Two-electron density-matrix bounds for sulfine (H₂CSO), (12e, 11o)

The model geometry is planar Cs, with these bond lengths in Å: C–S 1.62; S–O 1.49; C–H1 1.09; C–H2 1.09. Angles: O–S–C 115°, H1–C–S 117°, H2–C–S 123°. Dihedral: H1–C–S–O 180°. H is the Coulomb Hamiltonian of 12 electrons in the 11 natural orbitals of a ¹A′ CASSCF/cc-pVDZ solution, with 10 inner orbitals (9 a′, 1 a″) kept full. This finite model is defined by its integrals in double precision, and its lower bounds say nothing about the continuum.

Orbitals (Cs labels; main atomic weights):
1 (a′): σ(C–S, C–H); C 2s 51%, H2 1s 17%, S 3p 14%
2 (a″): π(S–O); S 3p 53%, O 2p 39%
3 (a′): σ(C–H1); C 2p 48%, H1 1s 26%
4 (a′): σ(C–S, C–H2); C 2p 45%, S 3p 26%
5 (a′): σ(S–O); O 2p 54%, S 3p 25%
6 (a″): mixed π; C 2p 47%, O 2p 41%
7 (a″): π*(C–S, S–O); C 2p 43%, S 3p 38%
8 (a′): σ*(C–S, S–O); S 3p 31%, O 2p 24%, S 3s 18%
9 (a′): σ*(C–S, C–H); C 2s 37%, H2 1s 23%, S 3p 23%
10 (a′): σ*(C–S, C–H1); H1 1s 37%, C 2p 36%
11 (a′): σ*(C–H2); C 2p 36%, H2 1s 31%

The determinant Φ with occupations |22222200000⟩ lies at −511.3257 hartree. E is H's lowest singlet eigenvalue, in millihartree (mEh) from there, and −E will be called the correlation energy. How closely does each positivity condition bound E, and what does it forbid?

Energy bounds are rounded outwards (lower ones down, upper ones up). The gaps and percentages that follow come from the printed numbers, and are rounded down where marked ≥.

⟨H⟩ is linear in the one- and two-electron density matrices (the moments), so its minimum under conditions that every state obeys is a lower bound, here certified in interval arithmetic. The minimizing moments are called the optimum. With annihilators a, occupations n = a†a and their total N, ⟨B†B⟩ ≥ 0 for any linear combination B of monomials aa (D), a†a† (Q) or a†a (G). For aaa (T1) or a†aa (T2), the three-electron terms cancel in ⟨B†B + BB†⟩ ≥ 0. The moments are spin-invariant, and obey the sum rules ⟨X(N − 12)⟩ = ⟨XS_z⟩ = 0 for X = 1 or a†a. So the 12 electrons form 21 singlet and 45 triplet pairs, and the 10 holes 15 and 30. The 2,041 distinct moments fill blocks of these sizes.
operators | A′ | A″
D, Q, spin 0 | 42 | 24
D, Q, spin 1 | 31 | 24
G, spin 0 | 73 | 48
G, spin 1 | 73 | 48
T1, spin 1/2 | 240 | 200
T1, spin 3/2 | 80 | 85
T2, spin 1/2 | 728 | 603
T2, spin 3/2 | 320 | 285

H couples Φ by V = 139 mEh to a function with occupations |22222020000⟩ that lies Δ = 523 above it, so those two alone reach about Δ/2 − √(V² + Δ²/4) = −35. Full CI (30,744 ¹A′ functions) gives a state Ψ with the leading weights |22222200000⟩ 0.899, |22222020000⟩ 0.034, |22221111000⟩ 0.0080, |21221211000⟩ 0.0042, |22220202000⟩ 0.0038, |12222110100⟩ 0.0029 and occupations 1.982, 1.981, 1.978, 1.976, 1.966, 1.907, 0.111, 0.037, 0.022, 0.020, 0.019. Ψ proves E ≤ −151.171 and is numerically exact, so a lower bound's gap to that is its own slack. Among cheaper upper bounds, CISD (268 functions) gives −137.8, CISDT (1,780 functions) gives −141.8 and CISDTQ (6,862 functions) gives −150.64.

In the ladder, Pauli caps each spin orbital at one electron. An eigenvalue is the least value of a condition's mean square over B with coefficients of norm 1, and the last column has those below −10⁻⁵ of the next two conditions, at each optimum.
conditions | E ≥ | gap | gap over −E | seconds | eigenvalues
D | −12883 | 12731.829 | 8422% | 2.4 | Q −5.0, G −30
D+Pauli | −8914 | 8762.829 | 5797% | 2.2 | Q −1.0, G −9.4
DQ | −2226 | 2074.829 | 1373% | 2.5 | G −3.7, T1 −0.50
DG | −189.5 | 38.329 | 25% | 2.9 | Q −0.065, T1 −0.063
DQG | −176.3 | 25.129 | 17% | 3.3 | T1 −0.0087, T2 −0.014
DQG+T1 | −160.89 | 9.719 | 6.4% | 7.5 | T2 −0.0050
DQG+T2 | −152.104 | 0.933 | 0.62% | 90 | –
DQG+T1+T2 | −152.104 | 0.933 | 0.62% | 111 | –

D alone lets orbital 5 [σ(S–O)] hold 4.24 electrons, and Pauli closes 31% of the D gap.

The D+Pauli optimum violates Q, for example on orbital 5 [σ(S–O)]. For B = a†₅↑a†₅↓, B†B = (1−n₅↑)(1−n₅↓) = 1 − n₅↑ − n₅↓ + n₅↑n₅↓ has the mean 0.006 in Ψ, but −0.640 in that optimum. In all, Q closes 76% of the D+Pauli gap. Imposing this inequality alone gives E ≥ −8902, or 0.2% of the gain from Q.

The DQ optimum violates G, for example on orbitals 9 [σ*(C–S, C–H)] and 11 [σ*(C–H2)]. Take B₁ = a†₁₁↓a₉↓ and B₂ = a†₉↑a₁₁↑.
rounded mean of | Ψ | DQ
B₁†B₁ = n₉↓(1−n₁₁↓) = n₉↓ − n₉↓n₁₁↓ | 0.011 | −0.103
B₂†B₂ = (1−n₉↑)n₁₁↑ = n₁₁↑ − n₉↑n₁₁↑ | 0.009 | −0.112
B₁†B₂ = a†₉↓a₁₁↓a†₉↑a₁₁↑ = a†₉↑a†₉↓a₁₁↓a₁₁↑ | 0.003 | −0.321
The last column's −0.112 for B₂ is already impossible, and the cross term makes it worse. For B = B₁ + B₂, ⟨B†B⟩ = −0.103 − 0.112 − 2×0.321 = −0.857, against 0.026 in Ψ. In all, G closes 99% of the DQ gap. Imposing this 2×2 block alone gives E ≥ −2221, or 0.2% of the gain from G. All of G on these 2 orbitals gives E ≥ −2218, or 0.4% of that gain.

The DG optimum violates Q, for example on orbitals 2 [π(S–O)], 6 [mixed π] and 7 [π*(C–S, S–O)]. Take B₁ = a†₇↑a†₇↓, B₂ = a†₆↑a†₆↓ and B₃ = a†₂↑a†₂↓.
rounded mean of | Ψ | DG
B₁†B₁ = (1−n₇↑)(1−n₇↓) = 1 − n₇↑ − n₇↓ + n₇↑n₇↓ | 0.930 | 0.916
B₂†B₂ = (1−n₆↑)(1−n₆↓) = 1 − n₆↑ − n₆↓ + n₆↑n₆↓ | 0.036 | 0.054
B₃†B₃ = (1−n₂↑)(1−n₂↓) = 1 − n₂↑ − n₂↓ + n₂↑n₂↓ | 0.003 | 0.014
B₁†B₂ = a₇↓a₇↑a†₆↑a†₆↓ = a†₆↑a†₆↓a₇↓a₇↑ | −0.182 | −0.205
B₁†B₃ = a₇↓a₇↑a†₂↑a†₂↓ = a†₂↑a†₂↓a₇↓a₇↑ | −0.053 | −0.109
B₂†B₃ = a₆↓a₆↑a†₂↑a†₂↓ = a†₂↑a†₂↓a₆↓a₆↑ | 0.010 | −0.023
For B = B₁ + 2B₂ + 2B₃, the last column gives ⟨B†B⟩ = 0.916 + 4×0.054 + 4×0.014 − 4×0.205 − 4×0.109 − 8×0.023 = −0.252, against 0.226 in Ψ. In all, Q closes 34% of the DG gap. Imposing this 3×3 block alone gives E ≥ −187.8, or 13% of the gain from Q. All of Q on these 3 orbitals gives E ≥ −185.9, or 27% of that gain.

The DQG optimum violates T1, for example on orbitals 1 [σ(C–S, C–H)], 6 [mixed π], 7 [π*(C–S, S–O)], 9 [σ*(C–S, C–H)] and 10 [σ*(C–S, C–H1)]. Take B₁ = a₁₀↑a₉↑a₆↓ and B₂ = a₁₀↑a₇↑a₁↓ (braces are anticommutators).
rounded mean of | Ψ | DQG
{B₁†, B₁} = n₆↓n₉↑n₁₀↑ + (1−n₆↓)(1−n₉↑)(1−n₁₀↑) = 1 − n₆↓ − n₉↑ − n₁₀↑ + n₆↓n₉↑ + n₆↓n₁₀↑ + n₉↑n₁₀↑ | 0.0434 | 0.0487
{B₂†, B₂} = n₁↓n₇↑n₁₀↑ + (1−n₁↓)(1−n₇↑)(1−n₁₀↑) | 0.0063 | −0.0001
{B₁†, B₂} = [n₁₀↑ + (1−n₁₀↑)]a†₆↓a†₉↑a₇↑a₁↓ = a†₆↓a†₉↑a₇↑a₁↓ | 0.0057 | 0.0094
The last column's −0.0001 for B₂ is already impossible, and the cross term makes it worse. For B = B₁ − 4B₂, ⟨B†B + BB†⟩ = 0.0487 − 16×0.0001 − 8×0.0094 = −0.0281, against 0.0986 in Ψ. In all, T1 closes 61% of the DQG gap. Imposing this 2×2 block alone gains next to nothing. All of T1 on these 5 orbitals gains next to nothing.

The DQG optimum violates T2, for example on orbitals 1 [σ(C–S, C–H)], 6 [mixed π], 7 [π*(C–S, S–O)] and 9 [σ*(C–S, C–H)]. Take B₁ = a†₆↓a₇↑a₁↑ and B₂ = a†₁↓a₉↑a₁↑.
rounded mean of | Ψ | DQG
{B₁†, B₁} = n₁↑(1−n₆↓)n₇↑ + (1−n₁↑)n₆↓(1−n₇↑) = n₆↓ − n₁↑n₆↓ + n₁↑n₇↑ − n₆↓n₇↑ | 0.0432 | 0.0419
{B₂†, B₂} = n₁↑(1−n₁↓)n₉↑ + (1−n₁↑)n₁↓(1−n₉↑) | 0.0043 | 0.0010
{B₁†, B₂} = −[n₁↑ + (1−n₁↑)]a†₁↓a†₇↑a₉↑a₆↓ = −a†₁↓a†₇↑a₉↑a₆↓ | −0.0057 | −0.0094
In the last column the cross term's size exceeds the Cauchy–Schwarz limit √(0.0419×0.0010) = 0.0065. For B = B₁ + 4B₂, ⟨B†B + BB†⟩ = 0.0419 + 16×0.0010 − 8×0.0094 = −0.0173, against 0.0664 in Ψ. In all, T2 closes 96% of the DQG gap. Imposing this 2×2 block alone gains next to nothing. All of T2 on these 4 orbitals gives E ≥ −176.1, or 0.8% of the gain from T2.

The DQG+T1 optimum violates T2, for example on orbitals 2 [π(S–O)], 6 [mixed π] and 7 [π*(C–S, S–O)]. Take B₁ = a†₆↓a₆↑a₂↑ and B₂ = a†₂↓a₇↑a₂↑.
rounded mean of | Ψ | DQG+T1
{B₁†, B₁} = n₂↑n₆↑(1−n₆↓) + (1−n₂↑)(1−n₆↑)n₆↓ = n₆↓ + n₂↑n₆↑ − n₂↑n₆↓ − n₆↑n₆↓ | 0.0093 | 0.0092
{B₂†, B₂} = n₂↑(1−n₂↓)n₇↑ + (1−n₂↑)n₂↓(1−n₇↑) | 0.0014 | 0.0001
{B₁†, B₂} = −[n₂↑ + (1−n₂↑)]a†₂↓a†₆↑a₇↑a₆↓ = −a†₂↓a†₆↑a₇↑a₆↓ | −0.0019 | −0.0022
In the last column the cross term's size exceeds the Cauchy–Schwarz limit √(0.0092×0.0001) = 0.0010. For B = B₁ + 3B₂, ⟨B†B + BB†⟩ = 0.0092 + 9×0.0001 − 6×0.0022 = −0.0031, against 0.0105 in Ψ. In all, T2 closes 90% of the DQG+T1 gap. Imposing this 2×2 block alone gains next to nothing. All of T2 on these 3 orbitals gives E ≥ −160.87, or 0.2% of the gain from T2.

The optima's moments, here and above, are uncertified. In this selection, n with no arrow counts both spins, and S is an orbital's spin.
rounded mean of | Ψ | DQG+T1+T2 | DQG+T1 | DQG | DQ
n₁ | 1.982 | 1.982 | 1.980 | 1.974 | 1.617
n₂ | 1.981 | 1.980 | 1.978 | 1.973 | 1.039
n₃ | 1.978 | 1.978 | 1.975 | 1.974 | 1.226
n₄ | 1.976 | 1.976 | 1.972 | 1.972 | 1.142
n₅ | 1.966 | 1.965 | 1.962 | 1.962 | 1.031
n₆ | 1.907 | 1.906 | 1.900 | 1.892 | 1.038
n₇ | 0.111 | 0.113 | 0.121 | 0.130 | 1.020
n₈ | 0.037 | 0.038 | 0.043 | 0.043 | 0.991
n₉ | 0.022 | 0.023 | 0.026 | 0.028 | 0.969
n₁₀ | 0.020 | 0.021 | 0.022 | 0.028 | 0.977
n₁₁ | 0.019 | 0.020 | 0.020 | 0.025 | 0.951
a†₇↑a†₇↓a₆↓a₆↑ | −0.182 | −0.182 | −0.186 | −0.190 | −0.084
a†₈↑a†₈↓a₅↓a₅↑ | −0.064 | −0.065 | −0.065 | −0.066 | −0.028
a†₇↑a†₇↓a₂↓a₂↑ | −0.053 | −0.053 | −0.062 | −0.068 | −0.130
S₆·S₇ | −0.011 | −0.011 | −0.010 | −0.011 | 0.546
S₅·S₈ | −0.010 | −0.010 | −0.012 | −0.012 | −0.043

So −152.104 ≤ E ≤ −151.171. CISD provably holds at least 137.8/176.3 ≥ 78.1% of the correlation energy by DQG, and 137.8/152.104 ≥ 90.5% by DQG+T1+T2.